A sum of squares for spinless fermions on an infinite comb

The c are fermion operators, and n = c†c. The number of particles is free. H is the sum of h over all shifts of the site numbers by multiples of 2. Enclose the ground-state energy per cell, e₀, for
  (a) h = −n₁ − n₂ − n₁n₂ − n₁n₃ − (3c†₁c₂ + 3c†₁c₃ + h.c.)
  (b) h = −4n₁ − 4n₂ + 2n₁n₂ + 2n₁n₃ − (3c†₁c₂ + 2c†₁c₃ + h.c.)

Bounds are rounded outwards (lower ones down, upper ones up). Percentages come from the rounded numbers as printed.

(a) The aim is to write the energy as a constant plus squares A†A, whose means cannot be negative. H is unchanged by complex conjugation and shifts. Average the ground state over the group that these generate, and write ≃ between operators that then have equal means. Then h ≃ −n₁ − n₂ − 6c†₁c₂ − 6c†₁c₃ − n₁n₂ − n₁n₃. Take
  A₁ = 6c₁ − 3c₂ − 8c₃ + 5c₄ + 5c₅ + 3n₁c₃
    A₁†A₁ = 36n₁ + 9n₂ + 64n₃ + 25n₄ + 25n₅ − 39n₁n₃ − (18c†₁c₂ + 48c†₁c₃ − 30c†₁c₄ − 30c†₁c₅ − 24c†₂c₃ + 15c†₂c₄ + 15c†₂c₅ + 40c†₃c₄ + 40c†₃c₅ − 25c†₄c₅ + 9n₁c†₂c₃ − 15n₁c†₃c₄ − 15n₁c†₃c₅ + h.c.) ≃ 125n₁ + 34n₂ − 116c†₁c₂ − 176c†₁c₃ + 60c†₁c₄ + 60c†₁c₅ + 98c†₂c₃ − 30c†₂c₄ − 30c†₂c₅ − 39n₁n₃ − 18n₁c†₂c₃ + 30n₁c†₃c₄ + 30n₁c†₃c₅
  A₂ = 2c†₁ − c†₂ + 8c†₃ + 5c†₄ + 5c†₅ + n₁c†₃
    A₂†A₂ = 119 + 13n₁ − n₂ − 64n₃ − 25n₄ − 25n₅ − 17n₁n₃ + (2c†₁c₂ − 18c†₁c₃ − 10c†₁c₄ − 10c†₁c₅ + 8c†₂c₃ + 5c†₂c₄ + 5c†₂c₅ − 40c†₃c₄ − 40c†₃c₅ − 25c†₄c₅ + n₁c†₂c₃ − 5n₁c†₃c₄ − 5n₁c†₃c₅ + h.c.) ≃ 119 − 76n₁ − 26n₂ − 76c†₁c₂ − 116c†₁c₃ − 20c†₁c₄ − 20c†₁c₅ − 34c†₂c₃ + 10c†₂c₄ + 10c†₂c₅ − 17n₁n₃ + 2n₁c†₂c₃ − 10n₁c†₃c₄ − 10n₁c†₃c₅
  A₃ = 10 + n₁ − 11n₂ − 8c†₁c₂ (a G condition, as squares of one-body operators are called)
    A₃†A₃ = 100 + 21n₁ − 35n₂ − 86n₁n₂ − (88c†₁c₂ + h.c.) ≃ 100 + 21n₁ − 35n₂ − 176c†₁c₂ − 86n₁n₂
Let W = A₁†A₁ + 3A₂†A₂ + A₃†A₃, and compare it with the energy term by term:
operator | coefficient in W | in 90h
c†₁c₂ | −116 + 3·(−76) − 176 = −520 | −540
c†₁c₃ | −176 + 3·(−116) = −524 | −540
n₁n₂ | −86 | −90
n₁n₃ | −39 + 3·(−17) = −90 | −90
n₁ | 125 + 3·(−76) + 21 = −82 | −90
n₂ | 34 + 3·(−26) − 35 = −79 | −90
c†₁c₄ | 60 + 3·(−20) = 0 | 0
c†₁c₅ | 60 + 3·(−20) = 0 | 0
c†₂c₃ | 98 + 3·(−34) = −4 | 0
c†₂c₄ | −30 + 3·10 = 0 | 0
c†₂c₅ | −30 + 3·10 = 0 | 0
n₁c†₂c₃ | −18 + 3·2 = −12 | 0
n₁c†₃c₄ | 30 + 3·(−10) = 0 | 0
n₁c†₃c₅ | 30 + 3·(−10) = 0 | 0
1 | 3·119 + 100 = 457 | 0
So 90h ≃ W − 457 − 8n₁ − 11n₂ − 20c†₁c₂ − 16c†₁c₃ + 4c†₂c₃ − 4n₁n₂ + 12n₁c†₂c₃. As ⟨W⟩ ≥ 0 and products of n's have means in [0, 1] and the other terms in [−½, ½], e₀ ≥ (−457 − 8 − 11 − 10 − 8 − 2 − 4 − 6)/90 = −253/45 ≥ −5.6223.

For an upper bound, take the state (unnormalized; a ket lists its sites' occupations, and its own creation operators stand in the order of those sites), repeated every four sites:
  4|1110⟩ + 5|1101⟩ − 4|1011⟩ − 5|0111⟩ on sites 1, 2, 3 and 4, with ⟨c†₁c₂⟩ = ⟨c†₃c₄⟩ = 10/41, ⟨c†₁c₃⟩ = 25/82, ⟨n₁n₂⟩ = ⟨n₃n₄⟩ = 1/2, ⟨n₁n₃⟩ = 16/41, ⟨n₁⟩ = ⟨n₃⟩ = 57/82, ⟨n₂⟩ = ⟨n₄⟩ = 33/41
The blocks are created one after another. Between two of them, hopping has mean 0, and densities are independent. For two cells, this gives −12·(10/41) − 6·(25/82) = −195/41 from the hopping, −2·(1/2) − 16/41 − (57/82)·(57/82) = −12597/6724 from the interaction and −2·(57/82) − 2·(33/41) = −3 from the site terms. So per cell ⟨h⟩ ≤ −4.8147.

Hence −5.6223 ≤ e₀ ≤ −4.8147, a gap of 34% of the energy that the trial state gains by hopping (2.378 per cell). A ring of 12 sites gives −5.175 (uncertified).

(b) Average as before. Then h ≃ −4n₁ − 4n₂ − 6c†₁c₂ − 4c†₁c₃ + 2n₁n₂ + 2n₁n₃. Take
  A₁ = 6c₁ − 4c₂ − 8c₃ + 4c₄ + c₅ + 6n₃c₁
    A₁†A₁ = 36n₁ + 16n₂ + 64n₃ + 16n₄ + n₅ + 108n₁n₃ − (24c†₁c₂ + 48c†₁c₃ − 24c†₁c₄ − 6c†₁c₅ − 32c†₂c₃ + 16c†₂c₄ + 4c†₂c₅ + 32c†₃c₄ + 8c†₃c₅ − 4c†₄c₅ + 24n₃c†₁c₂ − 24n₃c†₁c₄ − 6n₃c†₁c₅ + h.c.) ≃ 101n₁ + 32n₂ − 112c†₁c₂ − 112c†₁c₃ + 48c†₁c₄ + 12c†₁c₅ + 72c†₂c₃ − 32c†₂c₄ − 8c†₂c₅ + 108n₁n₃ − 48n₃c†₁c₂ + 48n₃c†₁c₄ + 12n₃c†₁c₅
  A₂ = 2c†₁ − c†₂ + 14c†₃ + 12c†₄ + 4c†₅ + 2n₃c†₁ − 2n₅c†₃
    A₂†A₂ = 361 − 4n₁ − n₂ − 184n₃ − 144n₄ − 68n₅ − 12n₁n₃ + 52n₃n₅ + (2c†₁c₂ − 56c†₁c₃ − 24c†₁c₄ − 8c†₁c₅ + 14c†₂c₃ + 12c†₂c₄ + 4c†₂c₅ − 168c†₃c₄ − 48c†₃c₅ − 48c†₄c₅ + 2n₃c†₁c₂ − 24n₃c†₁c₄ − 8n₃c†₁c₅ + 8n₅c†₁c₃ − 2n₅c†₂c₃ + 24n₅c†₃c₄ + h.c.) ≃ 361 − 256n₁ − 145n₂ − 332c†₁c₂ − 208c†₁c₃ − 48c†₁c₄ − 16c†₁c₅ − 68c†₂c₃ + 24c†₂c₄ + 8c†₂c₅ + 40n₁n₃ + 52n₃c†₁c₂ − 48n₃c†₁c₄ − 16n₃c†₁c₅ + 16n₅c†₁c₃ − 4n₅c†₂c₃
  A₃ = 2 − 2n₂ − c†₁c₂ (a G condition)
    A₃†A₃ = 4 − 3n₂ − n₁n₂ − (2c†₁c₂ + h.c.) ≃ 4 − 3n₂ − 4c†₁c₂ − n₁n₂
  A₄ = c†₃c₁ − 2n₃n₅
    A₄†A₄ = n₁ − n₁n₃ + 4n₃n₅ − (2n₅c†₁c₃ + h.c.) ≃ n₁ + 3n₁n₃ − 4n₅c†₁c₃
  A₅ = c†₁c†₂ (a Q condition, as squares of pairs c†c† are called)
    A₅†A₅ = 1 − n₁ − n₂ + n₁n₂
Let W = A₁†A₁ + A₂†A₂ + 9A₃†A₃ + 4A₄†A₄ + 169A₅†A₅:
operator | in W | in 80h
c†₁c₂ | −112 − 332 + 9·(−4) = −480 | −480
c†₁c₃ | −112 − 208 = −320 | −320
n₁n₂ | 9·(−1) + 169 = 160 | 160
n₁n₃ | 108 + 40 + 4·3 = 160 | 160
n₁ | 101 − 256 + 4 + 169·(−1) = −320 | −320
n₂ | 32 − 145 + 9·(−3) + 169·(−1) = −309 | −320
c†₁c₄ | 48 − 48 = 0 | 0
c†₁c₅ | 12 − 16 = −4 | 0
c†₂c₃ | 72 − 68 = 4 | 0
c†₂c₄ | −32 + 24 = −8 | 0
c†₂c₅ | −8 + 8 = 0 | 0
n₃c†₁c₂ | −48 + 52 = 4 | 0
n₃c†₁c₄ | 48 − 48 = 0 | 0
n₃c†₁c₅ | 12 − 16 = −4 | 0
n₅c†₁c₃ | 16 + 4·(−4) = 0 | 0
n₅c†₂c₃ | −4 | 0
1 | 361 + 9·4 + 169 = 566 | 0
So 80h ≃ W − 566 − 11n₂ + 4c†₁c₅ − 4c†₂c₃ + 8c†₂c₄ − 4n₃c†₁c₂ + 4n₃c†₁c₅ + 4n₅c†₂c₃. Thus e₀ ≥ (−566 − 11 − 2 − 2 − 4 − 2 − 2 − 2)/80 = −7.3875.

For an upper bound, take the state, repeated every four sites:
  |1100⟩ − 3|1010⟩ − 4|1001⟩ − 4|0110⟩ − 5|0101⟩ − |0011⟩ on sites 1, 2, 3 and 4, with ⟨c†₁c₂⟩ = ⟨c†₃c₄⟩ = 8/17, ⟨c†₁c₃⟩ = 2/17, ⟨n₁n₂⟩ = ⟨n₃n₄⟩ = 1/68, ⟨n₁n₃⟩ = 9/68, ⟨n₁⟩ = ⟨n₃⟩ = 13/34, ⟨n₂⟩ = ⟨n₄⟩ = 21/34
For two cells, this gives −12·(8/17) − 4·(2/17) = −104/17 from the hopping, 4·(1/68) + 2·(9/68) + 2·(13/34)·(13/34) = 178/289 from the interaction and −8·(13/34) − 8·(21/34) = −8 from the site terms. So per cell ⟨h⟩ = −1951/289 ≤ −6.7508.

Hence −7.3875 ≤ e₀ ≤ −6.7508, a gap of 21% of the energy that the trial state gains by hopping (3.059 per cell). A ring of 12 sites gives −6.955.